Rydberg blockade on a king's graph with vacancies (47 atoms), at detuning Δ = 6

47 atoms sit on a square grid of spacing 1 (dots are empty):
  1  2  3  4  5  .  .  .
  6  7  .  8  9 10 11 12
  . 13 14 15 16  . 17 18
  . 19  . 20 21 22  . 23
 24 25  . 26 27 28 29  .
 30 31 32  . 33  . 34 35
 36 37  . 38 39  . 40  .
  . 41 42 43 44 45 46 47
A radius of 1.6 blockades 111 pairs. No such pair may be doubly excited. In units of half the Rabi frequency, H = −Σ σˣᵢ − Δk on the allowed configurations, where k counts excited atoms and Δ = 6. Bound the lowest energy E₀.

Bounds, including those on Hψ/ψ, ⟨k⟩ and the cliques' levels, are rounded outwards (lower ones down, upper ones up). Widths come from the printed bounds.

Keeping the blockade only inside the cliques {1,2,6,7}, {3,4,8}, {5,9,10}, {11,12,17,18}, {13,14,19}, {15,16,20}, {21,22,27,28}, {23}, {24,25,30,31}, {26,32}, {29,34,35}, {33}, {36,37,41}, {38,42,43}, {39,44,45}, {40,46,47} enlarges the space, which can only lower the energy. Each clique is then a superatom whose drive grows as √size, with lowest level −(6 + √(36 + 4×4))/2 > −6.606, −(6 + √(36 + 4×3))/2 > −6.465, −(6 + √(36 + 4×2))/2 > −6.317 and −(6 + √(36 + 4×1))/2 > −6.163, so E₀ ≥ −4×6.606 − 9×6.465 − 6.317 − 2×6.163 = −103.252. Keeping it inside the larger parts {1…23} and {24…47}, with 7046 and 11,541 states, certified diagonalization gives E₀ ≥ −50.087 − 50.142 = −100.229.

Off-diagonal elements are ≤ 0, so E₀ ≥ min Hψ/ψ for any ψ > 0 (Barta). The N(k) configurations with k excitations leave at most F(k) atoms free to be excited. Take ψ = 1.9ᵏ. Then Hψ/ψ (last column) is lowest for an excited set that leaves the most free:
k | N | F | −k/1.9 − 6k − 1.9F ≥
0 | 1 | 47 | −89.3
1 | 47 | 44 | −90.13
2 | 970 | 41 | −90.96
3 | 11,600 | 38 | −91.78
4 | 89,344 | 36 | −94.51
5 | 466,154 | 33 | −95.34
6 | 1,688,660 | 30 | −96.16
7 | 4,288,622 | 27 | −96.99
8 | 7,636,328 | 23 | −95.92
9 | 9,473,739 | 21 | −98.64
10 | 8,107,131 | 18 | −99.47
11 | 4,725,992 | 15 | −100.29
12 | 1,844,492 | 12 | −101.12
13 | 468,285 | 10 | −103.85
14 | 73,164 | 7 | −104.67
15 | 6290 | 4 | −105.5
16 | 224 | 0 | −104.43
So this ψ gives E₀ ≥ −105.50. From above, ψ = 10.1ᵏ weights the rows by N×102.01ᵏ, mostly k = 14 (2.4%), k = 15 (21.0%) and k = 16 (76.4%). The unrounded weights give ⟨k⟩ ≥ 15.736, so E₀ ≤ −(6 + 2/10.1)⟨k⟩ ≤ −97.53.

Now let ψ be any function of k. Barta gives E₀ ≥ −104.76 if every ratio r(k) = ψ(k+1)/ψ(k) has F(k)r(k) ≤ 104.76 − 6k − k/r(k−1). Rounding each down:
  r(0) = 104.76/47 → 2.228
  r(1) = (104.76 − 6 − 1/2.228)/44 → 2.234
  r(2) = (104.76 − 12 − 2/2.234)/41 → 2.24
  r(3) = (104.76 − 18 − 3/2.24)/38 → 2.247
  then 2.193, 2.196, 2.2, 2.206, 2.31, 2.231, 2.237, 2.256, 2.286, 2.107, 2.016, 1.829
and finally 104.76 − 96 − 16/1.829 ≈ 0.012 ≥ 0. This is a tridiagonal eigenproblem with squared off-diagonals (k+1)F(k) = 47, 88, 123, 152, 180, 198, 210, 216, 207, 210, 198, 180, 156, 140, 105, 64. Rayleigh's upper bound replaces F(k) by its mean (k+1)N(k+1)/N(k), giving 47, 82.6, 108, 123, 130, 130, 124, 114, 100, 85.6, 70.5, 56.2, 42.9, 30.6, 19.3, 9.12.

Barta's and Rayleigh's bounds, each optimized separately, with parameters counted after symmetry and widths relative to the 1.54 that driving provably gains below −96:
  ψ(k), from the two tridiagonal eigenvalues (16 parameters): [−104.76, −97.54], 469%
The larger parts do better from below, and narrow that to [−100.229, −97.54], 175%.

Elsewhere ψ(k) gives [−10.15, −9.24] at Δ = −4, [−27.61, −21.14] at Δ = 0, [−48.44, −37.36] at Δ = 2 and [−323.12, −320.45] at Δ = 20. For large Δ the ends approach −16Δ − 64/Δ and −16Δ − 9.12/Δ.